Magnetization curves of an Ising model on the ruby lattice, with J₁, J₂, J₃ and J₄

The infinite ruby lattice has sites (−1,−1), (2,−1), (1,1), (3,1), (−1,2), (1,3), repeated with periods (5,0) and (0,5), with metric R² = x² + xy + y². Each site has a spin σ = ±1, and H = Σ J σᵢσⱼ, counting each pair once, with couplings labelled by symmetry class.

class | R² | example | pairs per site
1 | 3 | (2,−1) to (1,1) | 1
2 | 4 | (1,1) to (3,1) | 1
3 | 7 | (4,−1) to (1,1) | 1
4 | 9 | (−2,1) to (1,1) | 1

Bound the least energy per site E₀ at each magnetization M from 0 to 1, for (J₁, J₂, J₃, J₄) = (5, 4, 1, 1), (10, 6, 4, −1), (8, 2, 3, −2), (5, −2, 1, 3) and (2, 1, 2, 2).

With spatial averages M = ⟨σ⟩ and C = ⟨σᵢσⱼ⟩, the energy per site is E = J₁C₁ + J₂C₂ + J₃C₃ + J₄C₄. An inequality that holds in every state of a small cluster can be averaged over all the cluster's symmetry images. That makes it a linear constraint on these moments in any configuration, periodic or not. Below, a, b, c, … are the values on a cluster's sites, in order, and brackets give the classes of their pairs. Coexisting domains of two structures attain the chord between their points (M, E). Kanamori's method proves a chord to be E₀ by writing E minus the chord as a sum of nonnegative terms.

For (5, 4, 1, 1), E = 5C₁ + 4C₂ + C₃ + C₄. A search of periodic cells suggests these structures, with moments (M, C₁, C₂, C₃, C₄):
I: σ = −1 only where y ≡ 1, 4, 7, 8 mod 10 (12-site cell); (0, −1, −1/3, 1/3, 1); E = −5
II: σ = −1 only at (−1,−1), (1,1), (2,4), (3,6), with periods (5,0), (−5,10) (12-site cell); (1/3, −1/3, −1/3, 1/3, −1/3); E = −3
III: σ = −1 only at (6,−2), (−1,−1), (1,1), (4,2), (−3,4), (3,6), with periods (10,0), (0,10) (24-site cell); (1/2, 0, 0, 0, 0); E = 0
IV: σ = +1 everywhere; (1, 1, 1, 1, 1); E = 11

On the pair a (2,−1), b (1,1) [in class 1], L₁ = ⟨(1−a)(1−b)⟩ = 1 − 2M + C₁ ≥ 0.
On the equilateral triangle a (1,1), b (3,1), c (1,3) [all pairs in class 2], ⟨(a+b+c)²⟩ = 3 + 6C₂ ≥ 1, as the sum is odd, so L₂ = 1 + 3C₂ ≥ 0.
On (−2,1), (1,1), (−1,2) [ac, bc in class 1; ab in 4], (a+b+c)² ≥ 1 gives L₃ = 1 + 2C₁ + C₄ ≥ 0.
On the rectangle a (2,−1), b (4,−1), c (1,1), d (3,1) [ac, bd in 1; ab, cd in 2; ad, bc in 3], ⟨(a+b+c+d−1)²⟩ = 5 − 8M + 4C₁ + 4C₂ + 4C₃ ≥ 1, so L₄ = 1 − 2M + C₁ + C₂ + C₃ ≥ 0.
Chord I–II is exact, as E − (6M − 5) = 2L₁ + L₂ + L₃ + L₄ ≥ 0.
On (−2,1), (1,1) [in class 4], L₅ = ⟨(1−a)(1−b)⟩ = 1 − 2M + C₄ ≥ 0.
On (1,1), (3,1) [in class 2], L₆ = ⟨(1−a)(1−b)⟩ = 1 − 2M + C₂ ≥ 0.
Chord II–III is exact, as E − (18M − 9) = 4L₁ + L₄ + L₅ + 3L₆ ≥ 0.
On (4,−1), (1,1) [in class 3], L₇ = ⟨(1−a)(1−b)⟩ = 1 − 2M + C₃ ≥ 0.
Chord III–IV is exact, as E − (22M − 11) = 5L₁ + L₅ + 4L₆ + L₇ ≥ 0.

So in a field, with energy E − hM, M = 0 for 0 < h < 6, M = 1/3 for 6 < h < 18, M = 1/2 for 18 < h < 22 and M = 1 for h > 22. A linear program at fixed M also bounds E₀, starting from the range that the one-site moment leaves each term alone (Fréchet's inequalities). The table gives its bound at the M of I, II and III as larger clusters are admitted, and the worst gap there, relative to the 5 by which I beats a random arrangement with the same M, which has E = 0.

M | 0 | 1/3 | 1/2 | gap
each term alone (Fréchet) | −11 | −11/3 | 0 | 120%
plus L on ≤ 3 sites | −19/3 | −11/3 | 0 | 27%
plus L on ≤ 4 sites | −5 | −3 | 0 | 0

For (10, 6, 4, −1), E = 10C₁ + 6C₂ + 4C₃ − C₄. The candidates are:
I: M = 0, E = −35/3
V: σ = −1 only where 4x − y ≡ 1, 2, 13, 14 mod 15 (18-site cell); (1/3, −1/3, −1/3, 1/3, 1); E = −5
VI: σ = −1 only at (1,−2), (1,1), (2,4), with periods (5,0), (−5,10) (12-site cell); (1/2, 0, 0, 0, 1/3); E = −1/3
VII: σ = −1 only where 4x − y ≡ 2, 14 mod 15 (18-site cell); (2/3, 1/3, 1/3, 1/3, 1); E = 17/3
IV: M = 1, E = 19

Chord I–V is exact, as E − (20M − 35/3) = 6L₁ + (2/3)L₂ + 4L₄ + (1 − C₄) ≥ 0.
On a (2,−1), b (4,−1), c (1,1), d (3,1), e (−1,2), f (4,2), g (1,3), k (2,4), add these lines, whose means follow the arrows:
  −e − 2a − 3(c + d + f) − 4(g + k) → −20M
  2gk + ac + df → 4C₁
  2fk + ab + cd + cg + dg → 6C₂
  2fg + ad + bc + dk + eg → 6C₃
  −ae − 2bf → −3C₄
  ck − bg → 0, in a further class 6, with R² = 13
  ek − bk → 0, in a further class 7, with R² = 19
Over 2⁸ states the least sum is −11, so L₈ = 11 − 20M + 4C₁ + 6C₂ + 6C₃ − 3C₄ ≥ 0.
Chord V–VI is exact, as E − (28M − 43/3) = (20/3)L₁ + 2L₄ + 2L₆ + (1/3)L₈ ≥ 0.
Chord VI–VII is exact, as E − (36M − 55/3) = (26/3)L₁ + 4L₆ + 2L₇ + (1/3)L₈ ≥ 0.
Chord VII–IV is exact, as E − (40M − 21) = 10L₁ + 6L₆ + 4L₇ + (1 − C₄) ≥ 0.
So M = 0 for 0 < h < 20, M = 1/3 for 20 < h < 28, M = 1/2 for 28 < h < 36, M = 2/3 for 36 < h < 40 and M = 1 for h > 40. At M = 0 the linear program's bound, with Fréchet's inequalities always kept, drops from −35/3 to −13 without L₂ and −43/3 without L₄. No other single L matters there.

For (8, 2, 3, −2), E = 8C₁ + 2C₂ + 3C₃ − 2C₄. The candidates are:
VIII: σ = −1 only where x ≡ 1, 3 mod 5 (6-site cell); (0, −1, 1, −1, 1); E = −11
IX: σ = −1 only where 4x − y ≡ 1, 3, 6, 13 mod 15 (18-site cell); (1/3, −1/3, 1/3, −1/3, 1); E = −5
VII: M = 2/3, E = 7/3
IV: M = 1, E = 11

Chord VIII–IX is exact, as E − (18M − 11) = 6L₁ + 2L₄ + L₇ + 2(1 − C₄) ≥ 0.
Chord IX–VII is exact, as E − (22M − 37/3) = (20/3)L₁ + L₇ + (1/3)L₈ + (1 − C₄) ≥ 0.
Chord VII–IV is exact, as E − (26M − 15) = 8L₁ + 2L₆ + 3L₇ + 2(1 − C₄) ≥ 0.
So M = 0 for 0 < h < 18, M = 1/3 for 18 < h < 22, M = 2/3 for 22 < h < 26 and M = 1 for h > 26. At M = 0 the linear program's bound drops from −11 to −37/3 without L₄. No other single L matters there.

For (5, −2, 1, 3), E = 5C₁ − 2C₂ + C₃ + 3C₄. The candidates are:
VIII: M = 0, E = −5
X: σ = −1 only at (2,−6), (4,−6), (6,−4), (8,−4), (−6,−3), (−1,−3), (6,−2), (−6,−1), (−3,−1), (−1,−1), (7,−1), (1,1), (3,1), (−6,2), (1,3), (−6,4), (7,4), (−4,6), (−2,6), (1,6), (3,6), (4,7), (−4,8), (1,8), with periods (15,0), (0,15) (54-site cell); (1/9, −13/27, 1, −13/27, −1/27); E = −5
XI: σ = −1 only at (−1,−8), (4,−8), (11,−7), (−3,−6), (−1,−6), (2,−6), (4,−6), (−7,−4), (6,−4), (8,−4), (11,−4), (−1,−3), (6,−2), (11,−2), (−3,−1), (−1,−1), (−7,1), (1,1), (3,1), (6,1), (8,1), (11,1), (1,3), (6,3), (11,3), (−6,4), (−4,6), (−2,6), (−1,7), (4,7), (9,7), (−4,8), (−3,9), (−1,9), (2,9), (4,9), (7,9), (9,9), (−7,11), (11,11), with periods (20,0), (0,20) (96-site cell); (1/6, −7/12, 23/24, −7/12, 1/6); E = −59/12
XII: σ = −1 only at (−1,−8), (4,−8), (11,−7), (−3,−6), (−1,−6), (2,−6), (4,−6), (−7,−4), (6,−4), (8,−4), (11,−4), (−1,−3), (6,−2), (11,−2), (−3,−1), (−1,−1), (−7,1), (1,1), (3,1), (6,1), (8,1), (11,1), (1,3), (6,3), (11,3), (−3,4), (−7,6), (−1,7), (4,7), (9,7), (−3,9), (−1,9), (2,9), (4,9), (7,9), (9,9), (−7,11), (11,11), with periods (20,0), (0,20) (96-site cell); (5/24, −7/12, 11/12, −7/12, 1/6); E = −29/6
XIII: σ = −1 only at (4,−6), (6,−4), (−6,−3), (−1,−3), (−6,−1), (−3,−1), (−1,−1), (7,−1), (1,1), (3,1), (−6,2), (1,3), (−6,4), (7,4), (−4,6), (−2,6), (1,6), (3,6), (−4,8), (1,8), with periods (15,0), (0,15) (54-site cell); (7/27, −13/27, 23/27, −13/27, −1/27); E = −127/27
XIV: σ = −1 only at (−1,−3), (−3,−1), (−1,−1), (1,1), (3,1), (1,3), (4,4), (6,6), with periods (10,0), (0,10) (24-site cell); (1/3, −1/3, 2/3, −1/3, −1/3); E = −13/3
XV: σ = −1 only at (−1,−3), (−3,−1), (−1,−1), (1,1), (3,1), (1,3), with periods (10,0), (0,10) (24-site cell); (1/2, 0, 1, 0, 0); E = −2
IV: M = 1, E = 7

On (2,−1), (1,1), (3,1) [ab in 1; bc in 2; ac in 3], (a−b+c)² ≥ 1 gives L₉ = 1 − C₁ − C₂ + C₃ ≥ 0.
Chord VIII–X is exact, as E + 5 = 3L₃ + L₉ + (1 − C₂) ≥ 0.
On (1,1), (4,2), (1,3) [ac in 2; bc in 3; ab in 6], (b+c−a)² ≥ 1 gives 1 − C₂ + C₃ − C₆ ≥ 0. On (1,−2), (1,1), (3,1) [bc in 2; ab in 4; ac in 7], (a+b−c)² ≥ 1 gives 1 − C₂ + C₄ − C₇ ≥ 0. On a (4,−1), b (1,1), c (−1,2), d (2,4) [bc in 1; ab in 3; bd in 6; ac, ad, cd in 7], ⟨(a+b+c+d−1)²⟩ = 5 − 8M + 2C₁ + 2C₃ + 2C₆ + 6C₇ ≥ 1, so 2 − 4M + C₁ + C₃ + C₆ + 3C₇ ≥ 0. Adding these three with weights 1, 3 and 1 cancels C₆ and C₇ and leaves L₁₀ = 6 − 4M + C₁ − 4C₂ + 2C₃ + 3C₄ ≥ 0.
Chord X–XI is not proved: E − ((3/2)M − 53/10) = (51/20)L₃ + (9/20)L₇ + (1/4)L₉ + (3/20)L₁₀ + (23/20)(1 − C₂) ≥ 0 falls 2/15 short.
Chord XI–XII is not proved: E − (2M − 27/5) = (12/5)L₃ + (3/5)L₇ + (1/5)L₁₀ + (6/5)(1 − C₂) ≥ 0 falls 3/20 short, at moments (1/5, −3/5, 1, −3/5, 1/5) for which no structure was found.
Chord XII–XIII is not proved: E − ((28/11)M − 303/55) = (3/11)L₁ + (123/55)L₃ + (27/55)L₇ + (14/55)L₁₀ + (54/55)(1 − C₂) ≥ 0 falls 8/55 short.
Chord XIII–XIV is exact, as E − (5M − 6) = (3/2)L₁ + (3/2)L₃ + (1/2)L₁₀ ≥ 0.
Chord XIV–XV is exact, as E − (14M − 9) = (9/2)L₁ + (3/2)L₅ + (1/2)L₁₀ ≥ 0.
Chord XV–IV is exact, as E − (18M − 11) = 5L₁ + 3L₅ + L₇ + 2(1 − C₂) ≥ 0.
So M = 1/3 for 5 < h < 14, M = 1/2 for 14 < h < 18 and M = 1 for h > 18. This leaves out the structures next to an unproved chord. At M = 7/27 the linear program's bound drops from −127/27 to −145/27 without L₃ and −5 without L₁₀. No other single L matters there.

For (2, 1, 2, 2), E = 2C₁ + C₂ + 2C₃ + 2C₄. The candidates are:
XVI: σ = −1 only at (−1,−3), (−1,−1), (1,1), (−1,2), (2,4), (3,6), with periods (5,0), (−5,10) (12-site cell); (0, −1/3, −1/3, −1/3, −1/3); E = −7/3
XVII: σ = −1 only at (−1,−3), (4,−3), (−3,−1), (−1,−1), (1,1), (3,1), (1,3), (6,3), (−3,4), (3,6), with periods (10,0), (0,10) (24-site cell); (1/6, −1/3, 1/3, −2/3, −1/3); E = −7/3
XVIII: σ = −1 only at (−1,−1), (1,1), (8,1), (4,2), (2,4), (1,8), with periods (5,5), (−5,10) (18-site cell); (1/3, −1/3, 1/3, −1/3, −1/3); E = −5/3
III: M = 1/2, E = 0
IV: M = 1, E = 7

On (1,−2), (−2,1), (1,1) [all pairs in class 4], (a+b+c)² ≥ 1 gives L₁₁ = 1 + 3C₄ ≥ 0.
On a (2,−1), b (4,−1), c (1,1), d (3,1), e (−1,2), f (4,2), g (1,3), k (−1,4), l (2,4), add:
  ac + bd + ce + df + gk + gl → 6C₁
  ab + ek + fl → 3C₂
  ad + bc + ck + dl + eg + fg → 6C₃
  ae + bf + kl → 3C₄
Over 2⁹ states the least sum is −6, so L₁₂ = 2 + 2C₁ + C₂ + 2C₃ + C₄ ≥ 0.
Chord XVI–XVII is exact, as E + 7/3 = (1/3)L₁₁ + L₁₂ ≥ 0.
Chord XVII–XVIII is exact, as E − (4M − 3) = (1/2)L₃ + L₄ + L₇ + (1/2)L₁₁ ≥ 0.
Chord XVIII–III is exact, as E − (10M − 5) = L₁ + L₄ + 2L₅ + L₇ ≥ 0.
Chord III–IV is exact, as E − (14M − 7) = 2L₁ + 2L₅ + L₆ + 2L₇ ≥ 0.
So M = 1/6 for 0 < h < 4, M = 1/3 for 4 < h < 10, M = 1/2 for 10 < h < 14 and M = 1 for h > 14. At M = 1/6 the linear program's bound drops from −7/3 to −8/3 without L₁₁. No other single L matters there.

The searches whose results were kept took 1 s.